Quantum Max Cut on a graph with 10 vertices and 18 edges

On 10 qubits, hᵢⱼ = (1 − SWAPᵢⱼ)/2 projects on a singlet. Bound the top eigenvalue λ of Σ hᵢⱼ over the 18 edges 1–2, 1–4, 1–7, 2–3, 2–5, 3–4, 3–5, 3–10, 4–5, 4–8, 5–6, 6–7, 6–9, 6–10, 7–8, 7–10, 8–9, 9–10.

Bounds are rounded outwards (lower ones down, upper ones up). Percentages come from the printed bounds, and the share of λ that the matching achieves is rounded down.

Any state's score bounds λ from below. A maximum cut, {1,3,5,6,8,10} | {2,4,7,9}, misses 3–5, 3–10, 5–6, 6–10, and scores 14/2 as a product state. Singlets on the matching 1–7, 2–5, 3–10, 4–8, 6–9 leave 1/4 on the other edges, and score 5 + 13/4 = 8.25.

From above, a star of d edges has Σh ≤ (d+1)/2, so the positive parts of 2⟨h⟩ − 1 form a fractional matching. Its dual, yᵢ + yⱼ ≥ 1 with y = 1/2 on every vertex, gives λ ≤ (18 + 5)/2 = 11.5.

Squares of Hermitian operators are nonnegative, and expand by h² = h and {hᵢⱼ, hᵢₖ} = (hᵢⱼ + hᵢₖ − hⱼₖ)/2. Images are under the 4 symmetries generated by (3 5)(6 10) and (1 8)(2 9)(3 6)(4 7)(5 10).
  (2 − (h₁,₂ + h₁,₄ + h₁,₇))² = 4 − 2(h₁,₂ + h₁,₄ + h₁,₇) − 0.5(h₂,₄ + h₂,₇ + h₄,₇), weight 40, 2 images
  (2 − (h₁,₂ + h₂,₃ + h₂,₅))² = 4 − 2(h₁,₂ + h₂,₃ + h₂,₅) − 0.5(h₁,₃ + h₁,₅ + h₃,₅), weight 29, 2 images
  (9 − 4(h₂,₃ + h₃,₄ + h₃,₁₀) − 3h₃,₅)² = 81 − 34(h₂,₃ + h₃,₄ + h₃,₁₀) − 27h₃,₅ − 8(h₂,₄ + h₂,₁₀ + h₄,₁₀) − 6(h₂,₅ + h₄,₅ + h₅,₁₀), weight 2, 4 images
  (7 − 3(h₁,₄ + h₃,₄ + h₄,₅ + h₄,₈))² = 49 − 19.5(h₁,₄ + h₃,₄ + h₄,₅ + h₄,₈) − 4.5(h₁,₃ + h₁,₅ + h₁,₈ + h₃,₅ + h₃,₈ + h₅,₈), weight 3, 2 images
The weighted sum is ≥ 0, with constant 2×40×4 + 2×29×4 + 4×2×81 + 2×3×49 = 1494. Dropping non-edges, each coefficient of −h should reach 138:
  1–2, 8–9: 40×2 + 29×2 = 138
  1–4, 7–8: 40×2 + 3×19.5 = 138.5
  1–7, 4–8: 40×2 + 3×19.5 = 138.5
  2–3, 2–5, 6–9, 9–10: 29×2 + 2×34 + 2×6 = 138
  3–4, 4–5, 6–7, 7–10: 2×34 + 2×6 + 3×19.5 = 138.5
  3–5, 6–10: 29×0.5 + 2×2×27 + 3×4.5 = 136, short by 2 each
  3–10, 5–6: 2×2×34 = 136, short by 2 each
Since h ≤ 1, λ ≤ (1494 + 8)/138 < 10.8841.

Diagonalization certifies 9.66765 ≤ λ ≤ 9.66766. Measured from the lower end, the stars are 19% off and these squares 13%. At level k of a hierarchy, a semidefinite program finds the best sum of squares of degree-k polynomials in Paulis or swaps:
  Pauli level 1 (18 moments): λ ≤ 13.5001, 40% off
  swap level 1 (210 moments): λ ≤ 10.0617, 4.1% off
  Pauli level 2 (210 moments, 0.2 s): λ ≤ 9.8017, 1.4% off
  swap level 1 plus products of two edges (899 moments, 2 s): λ ≤ 9.66766, <0.001% off

Uncertified ⟨h⟩ at swap level 1 (in brackets, the top eigenstate), for one edge of each symmetry class: 0.68 (0.63) on 1–2, 0.66 (0.77) on 1–4, 0.54 (0.41) on 1–7, 0.55 (0.61) on 2–3, 0.52 (0.51) on 3–4, 0.31 (0.09) on 3–5, 0.69 (0.70) on 3–10. The relaxation puts 4.076 on the 10 pairs within {1…5}, where a total spin ≥ 1/2 allows (5 − 1)(5 + 3)/8 = 4. That constraint with its symmetry images gives 10.0335, closing 7% of the gap.

Total spin 5 scores 0. For each lower total spin S, the top eigenvalue, and its bound from swap level 1 with ⟨hS²⟩ = S(S+1)⟨h⟩ imposed:
  S = 4, irrep [9,1], dimension 10 − 1 = 9: x/2 ≈ 3.107, where x³ − 12x² + 44x − 50 = 0; bound 3.265
  S = 3, irrep [8,2], dimension 45 − 10 = 35: 5.839; bound 6.083
  S = 2, irrep [7,3], dimension 120 − 45 = 75: 7.813; bound 8.156
  S = 1, irrep [6,4], dimension 210 − 120 = 90: 9.225; bound 9.508
  S = 0, irrep [5,5], dimension 252 − 210 = 42: 9.668; bound 10.039
Only S = 0 has a bound reaching λ.

By the printed squares alone, the matching achieves 8.25/10.8841 ≥ 75.7% of λ.